Two-orbital bosons with pair exchange on the chain at filling 1/2

Each site of the infinite chain holds any number of bosons a and b, with n = n_a + n_b. A site has 2 neighbours.
H = −Σ_⟨ij⟩ K_ij + Σ u_i, with K_ij = a_i†a_j + b_i†b_j + h.c. and u = 15n(n − 1) − 5(a†² + b†²)(a² + b²).
Bound e, the lowest energy per site at mean density ⟨n⟩ = 1/2.

Bounds and percentage ranges are rounded outwards (lower ends down, upper ends up). Gaps and other percentages come from the printed numbers.

Anderson's bound writes H as a sum of overlapping cluster Hamiltonians h, each at least its lowest level. Single bonds need no chemical potential here. Each h conserves N = Σ n, so small N can be diagonalized (levels at or near the minimum are rounded down, to certified floors). For the tail of large N, h is bounded by a sum of one-site floors, since ±K_ij ≤ n_i + n_j, and (a†² + b†²)(a² + b²) ≤ n² gives u ≥ −15n + 10n².
A bond has h = −K₁₂ + ½(u₁ + u₂). On |b, b⟩, |a, b⟩, |a, a⟩, |b², 0⟩, |ab, 0⟩, |a², 0⟩ (symmetrized) it is [0, 0, 0, −2, 0, 0; 0, 0, 0, 0, −2, 0; 0, 0, 0, 0, 0, −2; −2, 0, 0, 10, 0, −5; 0, −2, 0, 0, 15, 0; 0, 0, −2, −5, 0, 10]. For N = 0…2 the lowest levels are 0, −1.0001, −0.702. For whole n the floor is 5n² − 8.5n ≥ 6.6n − 10.2 on each end, so h ≥ 6.6N − 20.4, which is at least −0.6 from N = 3 on. So e ≥ −1.0001 ≥ −1.001.

For the star of bonds around a site, let h be 0.52u + 0.32n at the centre, plus the mean of 0.48u + 0.31n − K over its 2 neighbours. For N = 0…4 the lowest levels are 0, −0.474, −0.4763, 0.158, 2.486. For whole n the floor is 5.2n² − 8.48n ≥ 5n − 8.28 on the centre and 2.4n² − 3.945n ≥ 5n − 8.29 on each of 2 tips, so h ≥ 5N − 24.86, which is at least 0.14 from N = 5 on. The stars add up to H with u replaced by u + 0.63n, so e ≥ −0.315 − 0.4763 ≥ −0.792.

Trial states bound e from above. The best Gutzwiller product of one-site states that was found has probabilities P(0), P(1), … ≈ 0.506, 0.489, 0.005, <0.001, … with a condensate amplitude of 0.56. From its unrounded amplitudes, on-site energy 0.0668 and hopping −0.6347 give e ≤ −0.567. Products of clusters of 2 sites, holding 1/2 of the bonds, give −0.619. Matrix-product states of bond dimension 2, 4, 8 and 12 give −0.681, −0.696, −0.702 and −0.703.

In the table, a cluster's bonds first have equal weights within a class, each with its share of its ends. Then each u, n and bond gets its own weight. The chemical potential is optimized for every entry. Sectors up to the listed N are certified one by one, on symmetric states, which hold the lowest level by Perron–Frobenius. Gaps from the reweighted bounds to −0.703 are relative to T = 0.761, the size of the hopping energy in the matrix-product state.
clusters | sites | N ≤ | states in the largest sector | e ≥ (equal) | e ≥ (reweighted) | gap | seconds
bonds | 2 | 18 | 670 | −1.001 | −1.001 | 39% | 0.2
stars | 3 | 5 | 136 | −0.791 | −0.791 | 12% | 0.1
4 consecutive sites | 4 | 6 | 868 | −0.808 | −0.788 | 11% | 0.2
5 consecutive sites | 5 | 8 | 12246 | −0.752 | −0.742 | 5.1% | 2
6 consecutive sites | 6 | 11 | 352716 | −0.760 | −0.738 | 4.6% | 270

Once averaged over the lattice's symmetries, a state has the same ⟨n⟩, ⟨u⟩ and ⟨K⟩ throughout each class, and reweighting exploits that. The optimum of the equally weighted 6 consecutive sites has these uncertified averages:
part | averages | its best share of the class's u or K
α: 2 sites of degree 1 | ⟨n⟩ = 0.50, ⟨u⟩ = 0.031 | 0.07
β: 2 sites of degree 2 | ⟨n⟩ = 0.51, ⟨u⟩ = 0.058 | 0.34
γ: 2 sites of degree 2 | ⟨n⟩ = 0.49, ⟨u⟩ = 0.055 | 0.59
2 bonds α–β | ⟨K⟩ = 0.92 | 0.18
2 bonds β–γ | ⟨K⟩ = 0.69 | 0.50
1 bond γ–γ | ⟨K⟩ = 0.83 | 0.32
After reweighting, ⟨u⟩ = 0.058 on sites and ⟨K⟩ = 0.80 on bonds. Leaving the weights of n, of u or of the bonds unoptimized gives −0.739, −0.744 or −0.759. With all weights free, also making equivalent sites agree on every P(n) up to n = 4 adds nothing visible. At the reweighted optimum (−0.738) the 6-site cluster has N = 3, and P(n) ≈ 0.506, 0.489, 0.005, <0.001, … on a site of degree 2, against 0.505, 0.490, 0.005, <0.001, … in the matrix-product state. Thus −0.738 ≤ e ≤ −0.703, and the Gutzwiller bound is too high by 17% to 23% of T.

With the hopping scaled by s, using reweighted 5 consecutive sites:
s | e ≥ | Gutzwiller e ≤
1/4 | −0.173 | −0.129
1/2 | −0.354 | −0.266
3/4 | −0.545 | −0.413
5/4 | −0.946 | −0.730
3/2 | −1.155 | −0.900
2 | −1.585 | −1.259
As e is concave in s, the true hopping energy at s = 1 is at least (−1.585 + 0.703)/1 = −0.882 and at most (−0.703 + 0.173)/0.75 < −0.706.